Ground-space overlaps and the gap of a spin-1 chain with a polarized valence bond

On an infinite chain with the spin-1 states |+⟩, |0⟩, |−⟩, Ω has amplitudes ⋯A(s₁)A(s₂)⋯, where
A(+) = [[0,3], [0,0]]
A(0) = [[1,0], [0,−3]]
A(−) = [[0,0], [−1,0]]
In H = Σhᵢ, each h projects 2 adjacent sites on the kernel of their density matrix in Ω. Bound the bulk gap Δ.

All bounds are rounded outwards (lower ones down, upper ones up). Percentages come from the printed bounds.

The entries of A(s₁)A(s₂) give the 2-site states that occur in Ω:
(1,1): −3|+−⟩ + |00⟩
(1,2): −9|+0⟩ + 3|0+⟩
(2,1): 3|0−⟩ − |−0⟩
(2,2): 9|00⟩ − 3|−+⟩
They span 4 of 9 dimensions. Products of length 2 span all 2×2 matrices and 3 sites have exactly 4 zero-energy states. So on any longer stretch those differ only by their end indices, and Ω is the infinite chain's only one.

Lower bounds. Let εₘ be the least nonzero level of m consecutive terms with open ends. Terms more than 1 apart commute, so their products are ≥ 0, and ‖h‖ ≤ 1. Squaring the block and adding its translates, as Knabe did, then gives Δ ≥ (mεₘ − 1)/(m − 1). Gosset and Mozgunov's weights j(m + 1 − j) on the terms give (25/21)(ε₄ − 1/5) at m = 4. A semidefinite program also finds a γ for which H² − γH splits into positive m-term pieces and positive distant products, so Δ ≥ γ.
m | largest matrix | εₘ ≥ | Knabe | Gosset–Mozgunov | unknowns in the program | γ | seconds
2 | 7 | 7/10 | 2/5 | 2/5 | 5 | 0.400 | 0.02
3 | 19 | 0.5899 | 0.384 | 0.402 | 59 | 0.4395 | 0.04
4 | 51 | 0.5389 | 0.3852 | 0.403 | 525 | 0.44346 | 0.2
5 | 141 | 0.5109 | 0.388 | 0.402 | – | not run | 0.03
6 | 393 | 0.4937 | 0.392 | 0.400 | – | not run | 0.3

The transfer map E(X) = ΣA(s)XA(s)ᵀ is [[1,9], [1,9]] on X₁₁,X₂₂ and −3 on X₁₂ (likewise transposed). From (x + 3)²x(x − 10) = 0 its top eigenvalue is λ = 10, with left eigenvector L = diag(1, 9) and right R = diag(1, 1). The next in modulus is −3, so the correlation length is 0.831.

Inner products of n-site ground states are entries of Eⁿ, here block by block:
E²: [[10,90], [10,90]]; 9
E³: [[100,900], [100,900]]; −27
E⁴: [[1000,9000], [1000,9000]]; 81
E⁵: [[10000,90000], [10000,90000]]; −243
They fix δ = ‖G_XY G_YZ − G_XYZ‖, where G projects on the zero-energy states of adjacent stretches X, Y, Z. Following Fannes, Nachtergaele and Werner, cover the chain by blocks XY of m terms, s = |X| = |Z| sites apart. Each is at least εₘ(1 − G), and those projectors add up to an operator with gap at least 1 − 2δ. Averaging over the s placements gives Δ ≥ (s/m)εₘ(1 − 2δ):
2+1+2 sites: δ² = 9/100, δ ≤ 0.3, Δ ≥ (2/2)·7/10·0.4 ≥ 0.280
2+2+2 sites: δ ≤ 0.0901, Δ ≥ (2/3)·0.5899·0.8198 ≥ 0.322
3+2+3 sites: δ ≤ 0.0901, Δ ≥ (3/4)·0.5389·0.8198 ≥ 0.331
3+3+3 sites: δ ≤ 0.0271, Δ ≥ (3/5)·0.5109·0.9458 ≥ 0.289
4+3+4 sites: δ ≤ 0.0271, Δ ≥ (4/6)·0.4937·0.9458 ≥ 0.311
Nachtergaele's martingale method instead sorts an excitation by the leftmost site Z at which it leaves the ground space. If YZ has n sites and m terms, X is infinite and δ√n < 1, then Δ ≥ εₘ(1 − δ√n)²/m:
∞+2+1 sites: δ ≤ 0.0901, δ√3 ≤ 0.157, Δ ≥ 7/10·0.843²/2 ≥ 0.248
∞+3+1 sites: δ ≤ 0.0271, δ√4 ≤ 0.055, Δ ≥ 0.5899·0.945²/3 ≥ 0.175
∞+4+1 sites: δ ≤ 0.00811, δ√5 ≤ 0.019, Δ ≥ 0.5389·0.981²/4 ≥ 0.129
∞+5+1 sites: δ ≤ 0.00244, δ√6 ≤ 0.006, Δ ≥ 0.5109·0.994²/5 ≥ 0.100
∞+6+1 sites: δ ≤ 0.00073, δ√7 ≤ 0.002, Δ ≥ 0.4937·0.998²/6 ≥ 0.0819

One site has density matrix [[9,0,0], [0,82,0], [0,0,9]]/100. A single mode Σₓe^(ikx)(Oₓ − ⟨O⟩)Ω is orthogonal to Ω, so Δ is at most its energy f/S, where f and S are the Fourier sums over all x of ⟨O₀†HOₓ⟩ and of the connected Cₓ = ⟨O₀†Oₓ⟩. Cₓ and S come from unrounded values. Leaving out each O that repeats a bound:
O | ⟨O⟩ | C₀, C₁, C₂ | f | k | S | Δ ≤
Sᶻ | 0 | 9/50, −9/100, 0 | 0.1768 − 0.1768 cos k | π | 9/25 | 0.983
|+⟩⟨+| | 9/100 | 0.0819, −81/10000, 0 | 0.0884 − (81/5000) cos k | π | 0.0981 | 1.07
|+⟩⟨0| | 0 | 41/50, −27/1000, 81/10000 | 0.829 + 0.379 cos k | π | 157/175 | 0.502
|+⟩⟨−| | 0 | 9/100, 0, 0 | 819/5000 − (81/5000) cos k | 0 | 9/100 | 41/25
|0⟩⟨+| | 0 | 9/100, −27/1000, 81/10000 | 0.0827 − 0.00534 cos k | π | 117/700 | 0.527
|0⟩⟨0| | 41/50 | 369/2500, 36/625, 0 | 40221/227500 + (25479/227500) cos k | 0 | 657/2500 | 100/91
Optimizing a plane wave of one tensor that replaces the A's on 1, 2, 3, 4, 5 sites (8, 24, 72, 216, 648 parameters, 1 s) gives Δ ≤ 0.4464, 0.44412, 0.44404, 0.44403, 0.44403 at k = π.

So 0.44346 ≤ Δ ≤ 0.44403, a width of 0.13% of the upper bound. Overlapping blocks reach 75% of the upper bound, and the martingale method 56%.